Four strictly correlated electrons in a dot of 14 squares

In the continuous plane, the density ρ is constant on unit squares, listed with their lowest corners: A (1,0) 0.5, B (2,0) 0.3, C (3,0) 0.1, D (0,1) 0.45, E (1,1) 0.35, F (2,1) 0.15, G (3,1) 0.2, H (1,2) 0.15, J (2,2) 0.15, K (3,2) 0.4, L (1,3) 0.15, M (2,3) 0.35, P (3,3) 0.5, Q (4,3) 0.25. Pairs at distance d repel with w = 1/d. V is the least mean repulsion of any plan, a joint distribution of the 4 positions with density ρ.

Bounds on V are rounded outwards (lower ones down, upper ones up). Gaps come from the printed numbers.

With ∫rρ = (9.65, 8.3) and ∫r²ρ ≈ 51.567, the mean d² of a pair is at most (2/3)(51.567 − 162.013/4) ≈ 7.376, which would need a fixed centre of mass. As w is falling and convex in d², V ≥ 2.209.

A plan on cell centres becomes a continuous one, with the same distances, when all particles slide together across their cells. This one gives V ≤ 2.712:
probability | cells | d² | repulsion, rounded
0.05 | ADGP | 2, 5, 13, 9, 13, 4 | 0.7071 + 0.4472 + 0.2774 + 0.3333 + 0.2774 + 0.5000 = 2.5424
0.15 | ADKM | 2, 8, 10, 10, 8, 2 | 0.7071 + 0.3536 + 0.3162 + 0.3162 + 0.3536 + 0.7071 = 2.7538
0.1 | AEKQ | 1, 8, 18, 5, 13, 2 | 1.0000 + 0.3536 + 0.2357 + 0.4472 + 0.2774 + 0.7071 = 3.0210
0.05 | AFLP | 2, 9, 13, 5, 5, 4 | 0.7071 + 0.3333 + 0.2774 + 0.4472 + 0.4472 + 0.5000 = 2.7122
0.15 | AGHP | 5, 4, 13, 5, 4, 5 | 0.4472 + 0.5000 + 0.2774 + 0.4472 + 0.5000 + 0.4472 = 2.6190
0.15 | BDJP | 5, 4, 10, 5, 13, 2 | 0.4472 + 0.5000 + 0.3162 + 0.4472 + 0.2774 + 0.7071 = 2.6951
0.1 | BEKM | 2, 5, 9, 5, 5, 2 | 0.7071 + 0.4472 + 0.3333 + 0.4472 + 0.4472 + 0.7071 = 3.0891
0.05 | BEKQ | 2, 5, 13, 5, 13, 2 | 0.7071 + 0.4472 + 0.2774 + 0.4472 + 0.2774 + 0.7071 = 2.8634
0.1 | CELP | 5, 13, 9, 4, 8, 4 | 0.4472 + 0.2774 + 0.3333 + 0.5000 + 0.3536 + 0.5000 = 2.4115
0.1 | DFMQ | 4, 8, 20, 4, 8, 4 | 0.5000 + 0.3536 + 0.2236 + 0.5000 + 0.3536 + 0.5000 = 2.4308

For a lower bound, take any plan and round each coordinate up or down at random, independently and without bias, to a mesh of spacing h. That adds a variance of h²/6 on average, so if w″ ≤ κ the repulsion rises by at most κh²/6 for each pair and axis, or 2κh² in all. Lowering 1/d to (3c² − d²)/(2c³) for d < c makes κ = 2/c³. Whatever the plan, each cell's weight goes equally to its corners, giving node occupations m. So for any potential u on the nodes, the rounded plan costs at least the mesh bound, Σmu + min(repulsion − Σu), minimized over all their configurations. For h = 1 and c = 2.5, with an optimal u rounded:
y = 0, x = 1, 2, 3, 4: m = 0.125, 0.2, 0.1, 0.025; u = 0.192, 0.294, 0.239, 0.088
y = 1, x = 0, 1, 2, 3, 4: m = 0.1125, 0.325, 0.325, 0.1875, 0.075; u = 0.145, 0.414, 0.545, 0.499, 0.296
y = 2, x = 0, 1, 2, 3, 4: m = 0.1125, 0.2375, 0.2, 0.225, 0.15; u = 0.171, 0.471, 0.641, 0.638, 0.422
y = 3, x = 1, 2, 3, 4, 5: m = 0.075, 0.2, 0.35, 0.2875, 0.0625; u = 0.347, 0.545, 0.538, 0.377, 0.101
y = 4, x = 1, 2, 3, 4, 5: m = 0.0375, 0.125, 0.2125, 0.1875, 0.0625; u = 0.11, 0.268, 0.299, 0.202, 0
Rounded down, Σmu is 1.5958 and the minimum is 0.6769, with particles at (2, 0), (1, 2), (4, 2) and (3, 4).

Finer meshes, with upper bounds from sliding plans across cells of side h (the best of which stands for V in gap/V), give
h | nodes | c | mesh bound | 2κh², rounded up | V ≥ | V ≤ | gap/V | time
1 | 24 | 2.5 | 2.272 | 0.256 | 2.016 | 2.712 | 28% | 0.07 s
1/2 | 75 | 2.1 | 2.421 | 0.108 | 2.313 | 2.549 | 9.3% | 1 s
1/3 | 154 | 2 | 2.452 | 0.056 | 2.396 | 2.527 | 5.2% | 15 s

Averages over the finest plan (uncertified):
one electron in | the others' centre | nearest neighbour
A, around (1.5, 0.5) | (2.7, 2.6) | 1.9
B, around (2.5, 0.5) | (2.5, 2.6) | 1.9
C, around (3.5, 0.5) | (2.1, 2.4) | 2.1
D, around (0.5, 1.5) | (3.0, 2.3) | 1.9
E, around (1.5, 1.5) | (2.7, 2.2) | 1.8
F, around (2.5, 1.5) | (2.3, 2.4) | 1.8
G, around (3.5, 1.5) | (2.1, 2.2) | 2.0
H, around (1.5, 2.5) | (2.8, 1.9) | 1.9
J, around (2.5, 2.5) | (2.3, 1.9) | 1.8
K, around (3.5, 2.5) | (2.0, 1.9) | 1.8
L, around (1.5, 3.5) | (2.7, 1.7) | 2.1
M, around (2.5, 3.5) | (2.4, 1.6) | 1.9
P, around (3.5, 3.5) | (2.0, 1.5) | 1.9
Q, around (4.5, 3.5) | (2.0, 1.8) | 1.9